Rotational levels of ⁸⁵Rb³¹P up to J = 80

For the ³Σ⁻ state of ⁸⁵Rb³¹P, with electron spin ignored, let ρ = r/(3.205 Å) > 0 be the scaled bond length and z = 1 − 1/ρ. At rotational quantum number J, in cm⁻¹,

H_J = 0.07231(−d²/dρ² + J(J + 1)/ρ²) + V, V = 110500z² − 138000z³ − 101000z⁴ − 497000z⁵ + 5600000z⁶.

The constant B = 0.07231 belongs to the reduced mass 22.695 u. V was fitted to CCSD(T)/def2-TZVPP energies from 2.90 to 3.75 Å (rms error 0.7 cm⁻¹ about its unrounded minimum) and made to keep a single well outside that range; the rounded numbers define H_J.

Bound the lowest eigenvalue E(J) for J ≤ 80, and the rotational constant B₀ = 0.07231⟨1/ρ²⟩ of the J = 0 state. All claims are about this model, not about experiment.

Bounds, including the coefficients of linear ones, the range of B₀'s percentage change and any figure marked "at least", are rounded outwards (lower ones down, upper ones up). Gaps and percentages come from the printed numbers.

By Sturm's theorem V ≥ 83020z² for all z < 1. The right side is Kratzer's potential, 83020/ρ² − 166040/ρ + 83020. Its 1/ρ² term joins the centrifugal one, leaving a Coulomb problem at any J. With g = 83020/0.07231 = 1148112.29 and n = ½ + √(g + (J + ½)²),

E(J) ≥ 83020·(1 − g/n²).

At J = 0, n = 1072.000137 and E ≥ 77.4; at J = 80, n = 1075.019681 and E ≥ 542.7. The curve 83000z², also under V and with its own g = 1147835.71, gives a lower bound β on the next level when n is raised by 1.

Trial functions ρ^p exp(−bρ) have rational moments. For J = 0 take p = 1233.94 and b = 1232, so that (2467.88 − k)⟨zᵏ⁺¹⟩ = (3.88 − 2k)⟨zᵏ⟩ + k⟨zᵏ⁻¹⟩ and ⟨z⟩ = 0.00157, ⟨z²⟩ = 0.000406569, ⟨z³⟩ = 1.255×10⁻⁶, ⟨z⁴⟩ = 4.94×10⁻⁷, ⟨z⁵⟩ = 1.21×10⁻⁹ and ⟨z⁶⟩ = 9.99×10⁻¹⁰. The kinetic energy is 0.07231·1232²/2466.88 = 44.4910 and ⟨V⟩ = 44.9258 − 0.1732 − 0.0499 − 0.0006 + 0.0056. The sum ε, rounded up below, is an upper bound, and with the variance σ² Temple's lower bound is ε − σ²/(β − ε).

J | Kratzer's bound | p | b | ε | σ² | β | Temple's bound
0 | 77.4 | 1233.94 | 1232 | 89.199 | 7.85 | 231.9 | 89.143
20 | 107.7 | 1232.3 | 1230 | 119.478 | 7.93 | 262.1 | 119.421
40 | 195.6 | 1233.3 | 1230 | 207.335 | 7.82 | 349.8 | 207.279
60 | 340.8 | 1229.9 | 1225 | 352.492 | 7.88 | 494.6 | 352.435
80 | 542.7 | 1227.2 | 1220 | 554.488 | 7.89 | 695.9 | 554.431

At J = 80 the gap between the bounds, relative to the rotational energy 465.3, is 2.5% with Kratzer's curve (200 ms) and 0.012% with Temple's (70 ms, given β). Mixing in the powers ρ^(p−2) to ρ^(p+2) gives [554.472708, 554.472733], or 5.4×10⁻⁶% (5 ms, given β, p and b), and with ρ^(p−4) to ρ^(p+4) the gap is 2.1×10⁻⁷% (7 ms). Those nine functions give 89.184048 ≤ E(0) ≤ 89.184049, 119.462529 ≤ E(20) ≤ 119.462530, 207.319366 ≤ E(40) ≤ 207.319367, 352.476479 ≤ E(60) ≤ 352.476480 and 554.472729 ≤ E(80) ≤ 554.472730.

H_J is linear in λ = J(J + 1), so E is a minimum of linear functions and concave in λ. It lies above the chord from λ = 0 to 6480, and below the line given by the J = 0 trial function, whose ⟨1/ρ²⟩ is 2464²/(2467.88·2466.88). For all 81 values of J at once,

89.184 + 0.0718038λ ≤ E(J) ≤ 89.199 + 0.0721121λ.

At J = 40 (λ = 1640) this reads 206.942232 ≤ E ≤ 207.462844. The chord loses 0.38 there, against 12 for Kratzer's curve.

B₀ is the slope at λ = 0, so it lies between the slopes of the chords on either side. The operator is just as well defined for the unphysical λ = ±¼. Thirteen functions give E ≥ 89.1660208800 at λ = −¼, E ≤ 89.1840487690 at 0 and E ≥ 89.2020766519 at ¼, so 0.072111531 ≤ B₀ ≤ 0.072111556. Zero-point motion thus changes the rotational constant of ⁸⁵Rb³¹P by −0.2745% to −0.2744%. Dunham's first-order estimate, with ω = 2√(0.07231·110500) and a₁ = −138000/110500 − 2, is B + 3B²(1 + a₁)/ω = 0.07211268, too high by at least 1.1×10⁻⁶.

Concavity also makes the rigid rotor E(0) + B₀λ an upper bound. Its certified excess, beside the usual centrifugal estimate (0.07231²/110500)λ², is:

J | excess | estimate
20 | [0.008361, 0.008374] | 0.0083471
40 | [0.127591, 0.127635] | 0.127269
60 | [0.635771, 0.635865] | 0.63386
80 | [1.99403, 1.99421] | 1.98694

At J = 80 the estimate is too low by at least 0.0070.

Gaps and ratios use the printed bounds unless stated. Intermediate decimals and uncertified values are each rounded from full precision.